A moment bootstrap for the Hubbard model on the Tasaki square lattice at n = 10/9

Spin-½ electrons move on an infinite two-dimensional lattice with sites A, B and C in each cell. Each cell's bonds, with the far end's cell offset in brackets, are of two types:
  α (base): A–A(1,0), A–A(0,1), with t = 1
  β (teeth): A–B, A–C, B–A(1,0), C–A(0,1), with t = 2
Coordination numbers are 8 for A, and 2 for B and C.

  H = −Σ_bonds t T_ij + Σ_sites U d_i,

with T_ij = Σ_σ (c†_iσ c_jσ + h.c.), n_i = n_i↑ + n_i↓ and d_i = n_i↑ n_i↓. Here U = 6. There are n = 10/9 electrons per site, or 10/3 per cell, and e is the ground-state energy per site. Which families of operators raise the lower bound on e most?

Bounds on e are rounded outwards (lower ones down, upper ones up). Gaps and percentages come from the rounded bounds.

For any operators O_a, the matrix ⟨O_a† O_b⟩ is positive semidefinite. The expectation values (moments) of a ground state averaged over the symmetries of H obey this. So the least energy of all symmetric moments that do, and that have the given density, is a lower bound, which a sum of squares certifies. Sites are named by position, so B10 is site B of cell (1,0). The equations of motion
  [c↑(A11), H] = −[c↑(A01) + c↑(A10) + c↑(A12) + c↑(A21)] − 2 [c↑(B01) + c↑(C10) + c↑(B11) + c↑(C11)] + 6 n↓(A11) c↑(A11),
  [c↑(B00), H] = −2 [c↑(A00) + c↑(A10)] + 6 n↓(B00) c↑(B00)
suggest which O to try.

Positive density matrices on single bonds, kept throughout, give e ≥ −4.4985. At that optimum the amplitudes g = ⟨c†_i↑ c_j↑⟩ around site A have Σg² = 4 × 0.4934² + 4 × 0.4447² ≈ 1.765, above Pauli's limit ⟨n↑⟩(1 − ⟨n↑⟩) = 0.500 × 0.500 ≈ 0.250. Operators are taken from windows: those of radius 0 to 3, counted in bonds, around the site B00 hold 1, 3, 15 and 41 sites. Taking as O every c_i and c†_i in the largest window gives −1.8633. That optimum has Σg² = 4 × 0.0764² + 4 × 0.2295² ≈ 0.234. The site is empty, spin up, spin down or doubly occupied with probabilities 0.0437, 0.44335, 0.44335 and 0.0696, for which Cauchy–Schwarz allows 0.44335(√0.0437 + √0.0696)² ≈ 0.099, so no state has these moments. Adding b_iσ = (2n_i,−σ − 1)c_iσ gives −1.3979. With windows of radius 0, 1, 2 and 3 this bound is −4.4985, −2.1415, −1.4127 and −1.3979.

Upper bounds come from trial states. Uncorrelated sites, filled at random so as to minimize just the on-site terms, have energy 2/3. A Hartree–Fock state in a doubled cell (local spins up to 0.32, a net spin of 0.11 per site, densities that differ by up to 0.25 on equivalent sites) gives e ≤ −0.9862. Separate strips holding 5/6 of the bonds, in matrix-product states of bond dimension 120, give e ≤ −0.9757. A gap is the distance from a lower bound to −0.9862, relative to the energy 2/3 + 0.9862 ≈ 1.6529 gained over the uncorrelated sites.

Each round now tries every remaining family and keeps the best. One-site operators fill the window of radius 2, and the others that of radius 1, which has 3 bonds. Here a pair i, j is a bond; a triple i, j, k is any three connected sites; ñ_i = n_i − 1; S is the spin. Adjoints and all spin components are included. The 3-site ρ is the density matrix of the sites A00 B00 A10. A ground state also has ⟨[H, O]⟩ = 0, which is tried for number-conserving O of low degree whose equation needs no new moments. Each entry is the rise of the rounded lower bound, in percent of the distance 0.4117 from −1.3979 to the upper bound, and 0 stands for anything under 0.05.
family | new moments at first | round 1 | round 2 | round 3 | round 4 | round 5 | round 6
{n_i, n_i², S_i, c†_i c_j} | 110 | 0 | 1.2 | 0.2 | 0 | 0 | 0
{c_i c_i, c_i c_j} | 33 | 0 | 0 | 0 | 0 | 0 | 0
ñ_i c_j | 144 | 2.3 | 3.8 | 1.6 | 0.3 | 0.3 | 0.4
S_i c_j | 145 | 22.3 | kept | kept | kept | kept | kept
c†_i c_j c_j | 147 | 2.0 | 3.2 | 1.2 | 0.7 | 0.6 | kept
S_i S_j | 2 | 0 | 0 | 0 | 0 | 0 | 0
ñ_i ñ_j | 2 | 0 | 0 | 0 | 0 | 0 | 0
{c†_i b_j, b†_i b_j} | 26 | 0 | 0 | 0 | 0 | 0 | 0
S_i b_j | 145 | 1.6 | 4.1 | kept | kept | kept | kept
ñ_i b_j | 144 | 0.1 | 0.1 | 0.4 | 0.3 | 0.1 | 0.1
c†_i c_j c_k | 151 | 0 | 3.6 | 2.4 | 1.2 | kept | kept
ñ_i ñ_j c_k | 87 | 0 | 0 | 0 | 0.1 | 0.1 | 0.1
3-site ρ | 42 | 0 | 3.8 | 2.5 | kept | kept | kept
⟨[H, O]⟩ = 0 | 0 | 2.0 | 1.1 | 0.5 | 0.2 | 0.2 | 0.4
Once S_i c_j is in, the gain from 3-site ρ grows from 0% to 3.8%. Once S_i c_j is in, the gain from c†_i c_j c_k grows from 0% to 3.6%.

In the ladder each row adds to those above it. The last columns are some uncertified means at one optimum. Sums and limits use their unrounded values.
added | moments | largest matrix | seconds for this solve alone | lower bound | gap | d_i on A | d_i on B and C | T_ij on α | T_ij on β | S_i·S_j on α | Σg² | its Cauchy–Schwarz limit
bonds only | 22 | 4 | <0.1 | −4.4985 | 212% | 0.209 | 0.285 | 1.974 | 1.779 | −0.436 | 1.765 | 0.243
c_i | 65 | 41 | <0.1 | −1.8633 | 53% | 0.070 | 0.162 | 0.306 | 0.918 | −0.319 | 0.234 | 0.099
b_i | 169 | 82 | 0.3 | −1.3979 | 25% | 0.247 | 0.149 | 0.242 | 0.872 | −0.122 | 0.205 | 0.230
S_i c_j | 314 | 88 | 0.5 | −1.3060 | 19% | 0.227 | 0.169 | 0.270 | 0.846 | 0.010 | 0.197 | 0.226
S_i b_j | 451 | 94 | 0.7 | −1.2893 | 18% | 0.226 | 0.179 | 0.276 | 0.852 | 0.006 | 0.200 | 0.230
3-site ρ | 475 | 94 | 0.7 | −1.2791 | 18% | 0.225 | 0.179 | 0.272 | 0.849 | 0.004 | 0.199 | 0.230
c†_i c_j c_k | 613 | 100 | 1 | −1.2741 | 17% | 0.225 | 0.179 | 0.271 | 0.848 | 0.005 | 0.198 | 0.231
c†_i c_j c_j | 749 | 106 | 1 | −1.2718 | 17% | 0.225 | 0.180 | 0.274 | 0.847 | 0.006 | 0.198 | 0.231
⟨[H, O]⟩ = 0 | 749 | 106 | 0.9 | −1.2701 | 17% | 0.219 | 0.186 | 0.261 | 0.854 | 0.008 | 0.199 | 0.232
all the others at once | 1294 | 121 | 2 | −1.2508 | 16% | 0.213 | 0.194 | 0.260 | 0.855 | 0.012 | 0.199 | 0.231
A spin with eight neighbours has Σ_j S_i·S_j ≥ −2.5. In the row 'b_i', site A holds a spin with probability 0.620, which allows −1.550, yet the sum is −1.738. The later rows respect this to 0.01 at that site.

From the bound −1.2701 after round 6, leaving out c_i costs 0.5938; b_i costs 0.1836; S_i c_j costs 0.0344; S_i b_j costs 0.0059; 3-site ρ costs 0.0052; c†_i c_j c_k costs 0.0044; c†_i c_j c_j costs 0.0032; ⟨[H, O]⟩ = 0 costs 0.0017.

The gap 0.2646 of the best bound splits among the terms of H by the difference of their uncertified means:
term | coefficient per site | mean in the bound | in the best trial state | part of the gap
d_i on A | 2 | 0.2132 | 0.2518 | 0.0772
d_i on B and C | 4 | 0.1938 | 0.2588 | 0.2600
T_ij on α bonds | −2/3 | 0.2598 | 0.2943 | −0.0230
T_ij on β bonds | −8/3 | 0.8547 | 0.8733 | −0.0496

Result: −1.2508 ≤ e ≤ −0.9862, a gap of 16%.